Weighted cluster bounds for the ionic t–V model on the body-centred cubic lattice at n = 1/4

Spinless fermions move on an infinite three-dimensional lattice with sites A and B in each cell. Each cell's bonds, with the far end's cell offset in brackets, are A–B, B–A(1,0,0), B–A(0,1,0), B–A(0,0,1), B–A(1,1,0), B–A(1,0,1), B–A(0,1,1), B–A(1,1,1). Each site has eight bonds.

  H = Σ_bonds [−t T_ij + V n_i n_j] + Σ_sites ε n_i,

with T_ij = c†_i c_j + h.c. and n_i = c†_i c_i. Here t = 1 and V = 0.5; ε = −1 on A; ε = 1 on B. There are n = 1/4 fermions per site, or 1/2 per cell, and e is the ground-state energy per site. How well do clusters of 2 to 14 sites bound e from below?

Bounds are rounded outwards (lower ones down, upper ones up), and levels are rounded down unless marked “about”; a tiny safety margin can shift even round values. Unless stated otherwise, gaps and percentages come from the printed numbers.

Single bonds. Sharing each site's terms equally among its bonds writes H as a sum of two-site operators h.
  8 per cell (1 = A, 2 = B): h = −T_12 + 0.5 n_1 n_2 − 0.125 n_1 + 0.125 n_2. With N = 0 to 2 fermions the lowest levels are 0, −0.125√65 ≥ −1.0078 and 0.5.
A bond holds N = 1/2 on average, and the cheapest mixture has N = 0 and 1, with weights 1/2 and 1/2, so e ≥ 4 × [1/2 × (0) + 1/2 × (−1.0078)] = −2.0156.

Upper bounds come from trial states. Uncorrelated sites, filled at random so as to minimize just the on-site terms, have energy −0.25. A Hartree–Fock state with about equal densities on equivalent sites gives e ≤ −0.8493. Separate rods holding 5/8 of the bonds, in matrix-product states of bond dimension 50, give e ≤ −0.6702. A gap is the distance from a lower bound to −0.8493, relative to the energy −0.25 + 0.8493 = 0.5993 gained over the uncorrelated sites.

Anderson's clusters. Averaging a ground state over the lattice's symmetries keeps its energy and gives equivalent terms equal means. So if a cluster operator h has the same total coefficient, for each type of term, as one cell of H − μ Σ n_i, then 2e − 0.5μ = ⟨h⟩, which is at least the lowest level λ of h over all sectors of particle number. Each bound has its own best μ, and a cluster's means refer to a mixture of the lowest states of h with the right density. The table gives the lower bound on e when each total is shared equally, and when the shares are optimized. Sites are named by position, so B100 is site B of cell (1,0,0).
row | sites | shape | bonds | largest sector | equal weights | optimized | gap | seconds
(a) | A000 B000 A001 | path | 2 | 3 | −2.0156 | −2.0156 | 195% | <0.1
(b) | B000 A001 B001 A011 | 4-ring | 4 | 6 | −2.0156 | −2.0156 | 195% | <0.1
(c) | A000 B000 A001 A010 | star | 3 | 6 | −2.0001 | −2.0001 | 192% | <0.1
(d) | B000 A001 B001 A011 A101 | three 4-rings | 6 | 10 | −1.6153 | −1.6153 | 128% | <0.1
(e) | A000 B000 A001 A010 A011 | star | 4 | 10 | −1.8023 | −1.8023 | 159% | <0.1
(f) | B000 A001 B001 A011 A101 A111 | six 4-rings | 8 | 20 | −1.3830 | −1.3830 | 89% | <0.1
(g) | A000 B000 A001 A010 A100 A111 | star | 5 | 20 | −1.6071 | −1.6071 | 126% | <0.1
(h) | B000 A001 B001 B010 A011 B011 A111 | eight 4-rings | 10 | 35 | −1.4841 | −1.4139 | 94% | 0.1
(i) | A000 B000 A001 A010 A101 A110 A111 | star | 6 | 35 | −1.4501 | −1.4501 | 100% | 0.1
(j) | B000 B001 B010 A011 B100 A101 A110 A111 | twelve 4-rings | 13 | 70 | −1.3161 | −1.2668 | 70% | 0.1
(k) | A000 B000 A001 A010 A011 A100 A101 A110 | star | 7 | 70 | −1.3241 | −1.3241 | 79% | 0.5
(l) | B000 A001 B001 B010 A011 B100 A101 A110 A111 | 15 4-rings | 15 | 126 | −1.3014 | −1.2111 | 60% | 0.3
(m) | A000 B000 A001 A010 A011 A100 A101 A110 A111 | star | 8 | 126 | −1.2218 | −1.2218 | 62% | 0.7
(n) | B000 A001 B001 A010 B010 A011 B100 A101 A110 A111 | 18 4-rings | 17 | 252 | −1.2663 | −1.1640 | 53% | 0.6
(o) | A000 B000 A001 B001 A010 A011 A100 A101 A110 A111 | six 4-rings, four dangling sites | 12 | 252 | −1.2945 | −1.1958 | 58% | 0.6
(p) | B000 A001 B001 B010 A011 B011 B100 A101 B101 A110 A111 A112 | 26 4-rings | 22 | 924 | −1.2591 | −1.1760 | 55% | 0.9
(q) | A000 B000 A001 B001 A002 A010 A011 A100 A101 A110 A111 A112 | six 4-rings, six dangling sites | 14 | 924 | −1.2457 | −1.1841 | 56% | 1
(r) | B000 B001 B010 A011 B011 B100 A101 B101 A110 B110 A111 B111 A112 A121 | 38 4-rings | 28 | 3432 | −1.2517 | −1.1820 | 56% | 3
(s) | A000 B000 A001 B001 A002 A010 A011 A012 A100 A101 A102 A110 A111 A112 | six 4-rings, eight dangling sites | 16 | 3432 | −1.1712 | −1.1384 | 48% | 6
With equal weights (h), (i), (n), (o), (p), (q) and (r) each lose to some smaller cluster. Optimized, (n) with 10 sites beats every equal-weight row. At equal size, optimized (c) beats (b) and (s) beats (r) despite having fewer bonds.

Number the sites as listed, from 1. Row (l) has bonds 12 15 17 18 19 23 35 37 39 45 48 49 67 68 69. In its certificate, at μ = −1.61, h is the sum over rows of the coefficient times the average of the operators.
operators | equal share | mean at equal shares (uncertified) | optimized coefficient, rounded
T_ij, total −8:
  T_12 | 1/15 | 0.28 | −0.72
  T_15, T_17 | 2/15 | 0.29 | −1.5
  T_18 | 1/15 | 0.17 | −0.92
  T_19 | 1/15 | 0.31 | −0.67
  T_23 | 1/15 | 0.57 | −0.3
  T_35, T_37 | 2/15 | 0.35 | −0.98
  T_39 | 1/15 | 0.18 | −0.62
  T_45, T_67 | 2/15 | 0.22 | −0.77
  T_48, T_68 | 2/15 | 0.51 | −0.7
  T_49, T_69 | 2/15 | 0.31 | −0.82
n_i n_j, total 4:
  n_1 n_2 | 1/15 | 0.04 | 0.68
  n_1 n_5, n_1 n_7 | 2/15 | 0.02 | 1.32
  n_1 n_8 | 1/15 | 0.06 | 0.7
  n_1 n_9 | 1/15 | 0.01 | 0.95
  n_2 n_3 | 1/15 | 0.01 | −0.07
  n_3 n_5, n_3 n_7 | 2/15 | 0.03 | 0.26
  n_3 n_9 | 1/15 | 0.04 | 0.18
  n_4 n_5, n_6 n_7 | 2/15 | 0.03 | 0.23
  n_4 n_8, n_6 n_8 | 2/15 | 0.02 | −0.16
  n_4 n_9, n_6 n_9 | 2/15 | 0.01 | −0.09
n_i on A, total 0.61:
  n_2 | 1/5 | 0.36 | 0.1
  n_5, n_7 | 2/5 | 0.26 | 0.27
  n_8 | 1/5 | 0.44 | 0.27
  n_9 | 1/5 | 0.20 | −0.03
n_i on B, total 2.61:
  n_1 | 1/4 | 0.16 | 0.97
  n_3 | 1/4 | 0.25 | 0.56
  n_4, n_6 | 1/2 | 0.20 | 1.08
With 0, 1, 2, … fermions the lowest levels are about 0.00, −1.616, −1.620, −1.622, −1.619, −1.39, −0.55, 0.35, 1.89, 7.22. The proved minimum gives e ≥ [−1.6217 − 1.61 × 0.5]/2 ≥ −1.2134. A separate certificate, not shown, has less rounded coefficients, and its own minimum over all particle numbers gives −1.2111. Equal weights let ⟨T_23⟩ exceed ⟨T_18⟩ by 0.40, and the optimum brings both to about 0.31.

Reweighting (l) gains 0.0903, or 20% of its gap at equal weights. By the unrounded bounds of separate runs, reweighting only T_ij gives 75% of that gain, only n_i n_j gives 37% and only n_i gives 22%. Reweighting all but T_ij gives 66%, all but n_i n_j gives 88% and all but n_i gives 97%.

The gap 0.3618 of (l) splits among the terms of H by the difference of their uncertified means:
term | coefficient per site | mean in the bound | in the best trial state | part of the gap
T_ij | −4 | 0.3055 | 0.2083 | 0.389
n_i n_j | 2 | 0.0301 | 0.0418 | 0.023
n_i on A | −0.5 | 0.2991 | 0.3495 | −0.025
n_i on B | 0.5 | 0.2009 | 0.1505 | −0.025

Result: −1.1384 ≤ e ≤ −0.8493, a gap of 48%. The lower bound comes from row (s), by a separate certificate that is not shown.